Lattice gas on the layered tetragonal lattice, with V₁, V₂, W₁ and W₂

The infinite layered tetragonal lattice consists of the integer points (x, y, z), with metric R² = 2x² + 2y² + 3z². Each site has an occupation n = 0 or 1, and H = Σ V nᵢnⱼ + Σ W nᵢnⱼnₖ, counting each pair once, with couplings labelled by symmetry class. W₁ acts on every image of the right triangle (0,0,0), (1,0,0), (0,1,0) (4 per site). W₂ acts on every image of the right triangle (0,0,0), (1,0,0), (0,0,1) (8 per site).

class | R² | example | pairs per site
1 | 2 | (0,0,0) to (1,0,0) | 2
2 | 3 | (0,0,0) to (0,0,1) | 1

Bound the least energy per site E₀ at each density θ from 0 to 1, for (V₁, V₂, W₁, W₂) = (4, 2, 1, 1), (20, 11, 7, −2), (10, 3, 4, −2), (6, 2, −3, 1) and (12, 12, 6, −7).

With spatial averages θ = ⟨n⟩, P = ⟨nᵢnⱼ⟩ and T = ⟨nᵢnⱼnₖ⟩, the energy per site is E = 2V₁P₁ + V₂P₂ + 4W₁T₁ + 8W₂T₂. An inequality that holds in every state of a small cluster can be averaged over all the cluster's symmetry images. That makes it a linear constraint on these moments in any configuration, periodic or not. Below, a, b, c, … are the values on a cluster's sites, in order, and brackets give the classes of their pairs. Coexisting domains of two structures attain the chord between their points (θ, E). Kanamori's method proves a chord to be E₀ by writing E minus the chord as a sum of nonnegative terms.

For (4, 2, 1, 1), E = 8P₁ + 2P₂ + 4T₁ + 8T₂. A search of periodic cells suggests these structures, with moments (θ, P₁, P₂, T₁, T₂):
I: the empty lattice; (0, 0, 0, 0, 0); E = 0
II: particles only where x + y + z ≡ 0 mod 2 (2-site cell, space group I4/mmm); (1/2, 0, 0, 0, 0); E = 0
III: vacancies only at (0,0,0), with periods (1,1,1), (1,−1,1), (−1,1,1) (4-site cell, space group I4/mmm); (3/4, 1/2, 1/2, 1/4, 1/4); E = 8
IV: the full lattice; (1, 1, 1, 1, 1); E = 22

Chord I–II is exact, as E = 8P₁ + 2P₂ + 4T₁ + 8T₂ ≥ 0.
On the pair a (0,0,0), b (0,0,1) [in class 2], L₁ = ⟨(1−a)(1−b)⟩ = 1 − 2θ + P₂ ≥ 0.
On (0,0,0), (1,0,0) [in class 1], L₂ = ⟨(1−a)(1−b)⟩ = 1 − 2θ + P₁ ≥ 0.
On the rectangle a (0,0,0), b (1,0,0), c (0,0,1), d (1,0,1), add these lines, whose means follow the arrows:
  −(a + b + c + d) → −4θ
  abc + abd + acd + bcd → 4T₂
Over 2⁴ states the least sum is −2, so L₃ = 1 − 2θ + 2T₂ ≥ 0.
On the square a (0,0,0), b (1,0,0), c (0,1,0), d (1,1,0), add:
  −(a + b + c + d) → −4θ
  abc + abd + acd + bcd → 4T₁
Over 2⁴ states the least sum is −2, so L₄ = 1 − 2θ + 2T₁ ≥ 0.
Chord II–III is exact, as E − (32θ − 16) = 2L₁ + 8L₂ + 4L₃ + 2L₄ ≥ 0.
On (0,0,0), (1,0,0), (0,1,0) [ab, ac in class 1; abc in T₁], L₅ = ⟨a(1−b)(1−c)⟩ = θ − 2P₁ + T₁ ≥ 0.
On (0,0,0), (1,0,0), (0,0,1) [ab in class 1; ac in 2; abc in T₂], L₆ = ⟨a(1−b)(1−c)⟩ = θ − P₁ − P₂ + T₂ ≥ 0.
Chord III–IV is exact, as E − (56θ − 34) = 10L₁ + 24L₂ + 4L₅ + 8L₆ ≥ 0.

So at chemical potential μ the ground state has θ = 1/2 for 0 < μ < 32 and θ = 3/4 for 32 < μ < 56. A linear program at fixed θ also bounds E₀, starting from the range that the one-site moment leaves each term alone (Fréchet's inequalities). At the θ of II and III these already give E₀ ≥ 0 and 8, which they attain. The L add nothing there.

For (20, 11, 7, −2), E = 40P₁ + 11P₂ + 28T₁ − 16T₂. The candidates are:
I: θ = 0, E = 0
II: θ = 1/2, E = 0
V: vacancies only at (0,0,0), with periods (1,0,1), (1,0,−1), (0,2,0) (4-site cell, space group Cmmm); (3/4, 1/2, 1/2, 1/4, 3/8); E = 53/2
IV: θ = 1, E = 63

On the tetrahedron a (0,0,0), b (1,0,0), c (0,1,0), d (0,0,1) [ad in class 2; abc in T₁; abd, acd in T₂], L₇ = ⟨abc(1−d) + ad(1−b)(1−c)⟩ = P₂ + T₁ − 2T₂ ≥ 0.
Chord I–II is exact, as E = 8L₇ + 40P₁ + 3P₂ + 20T₁ ≥ 0.
Chord II–V is exact, as E − (106θ − 53) = 3L₁ + 40L₂ + 10L₄ + 8L₇ ≥ 0.
Chord V–IV is exact, as E − (146θ − 83) = 3L₁ + 80L₂ + 20L₅ + 8L₇ ≥ 0.
So θ = 1/2 for 0 < μ < 106 and θ = 3/4 for 106 < μ < 146. At θ = 1/2 the linear program's bound, with Fréchet's inequalities always kept, drops from 0 to −8 without L₇. No other single L matters there.

For (10, 3, 4, −2), E = 20P₁ + 3P₂ + 16T₁ − 16T₂. The candidates are:
I: θ = 0, E = 0
II: θ = 1/2, E = 0
VI: vacancies only at (0,0,0), with periods (0,0,1), (2,0,0), (0,2,0) (4-site cell, space group P4/mmm); (3/4, 1/2, 3/4, 1/4, 1/2); E = 33/4
IV: θ = 1, E = 23

On (0,0,0), (1,0,0), (0,0,1) [ab in class 1; abc in T₂], L₈ = ⟨ab(1−c)⟩ = P₁ − T₂ ≥ 0.
Chord I–II is exact, as E = 3L₇ + 10L₈ + 10P₁ + 13T₁ ≥ 0.
Chord II–VI is exact, as E − (33θ − 33/2) = 10L₂ + (13/2)L₄ + 3L₇ + 10L₈ ≥ 0.
Chord VI–IV is exact, as E − (59θ − 36) = 36L₂ + 13L₅ + 3L₇ + 10L₈ ≥ 0.
So θ = 1/2 for 0 < μ < 33 and θ = 3/4 for 33 < μ < 59. At θ = 1/2 the linear program's bound drops from 0 to −5/2 without L₈. No other single L matters there.

For (6, 2, −3, 1), E = 12P₁ + 2P₂ − 12T₁ + 8T₂. The candidates are:
I: θ = 0, E = 0
II: θ = 1/2, E = 0
VII: vacancies only where 2x + 2y + z ≡ 0 mod 4 (4-site cell, space group I4/mmm); (3/4, 1/2, 1/2, 1/2, 1/4); E = 3
IV: θ = 1, E = 10

On the sites of L₅, ⟨ab(1−c) + ac(1−b)⟩ = 2P₁ − 2T₁, so L₉ = P₁ − T₁ ≥ 0.
Chord I–II is exact, as E = 12L₉ + 2P₂ + 8T₂ ≥ 0.
Chord II–VII is exact, as E − (12θ − 6) = 2L₁ + 4L₃ + 12L₉ ≥ 0.
Chord VII–IV is exact, as E − (28θ − 18) = 10L₁ + 8L₂ + 8L₆ + 12L₉ ≥ 0.
So θ = 1/2 for 0 < μ < 12 and θ = 3/4 for 12 < μ < 28. At θ = 3/4 the linear program's bound drops from 3 to 0 without L₉. No other single L matters there.

For (12, 12, 6, −7), E = 24P₁ + 12P₂ + 24T₁ − 56T₂. The candidates are:
I: θ = 0, E = 0
VIII: particles only where y ≡ 0 mod 2 (2-site cell, space group Pmmm); (1/2, 1/4, 1/2, 0, 1/4); E = −2
VI: θ = 3/4, E = −1
IV: θ = 1, E = 4

Chord I–VIII is exact, as E + 4θ = 4L₅ + 12L₇ + 32L₈ + 8T₁ ≥ 0.
Chord VIII–VI is exact, as E − (4θ − 4) = 4L₄ + 4L₅ + 12L₇ + 32L₈ ≥ 0.
Chord VI–IV is exact, as E − (20θ − 16) = 16L₂ + 12L₅ + 12L₇ + 32L₈ ≥ 0.
So θ = 1/2 for −4 < μ < 4 and θ = 3/4 for 4 < μ < 20. At θ = 3/4 the linear program's bound drops from −1 to −4 without L₇ and −2 without L₈. No other single L matters there.

The searches whose results were kept took 1 s.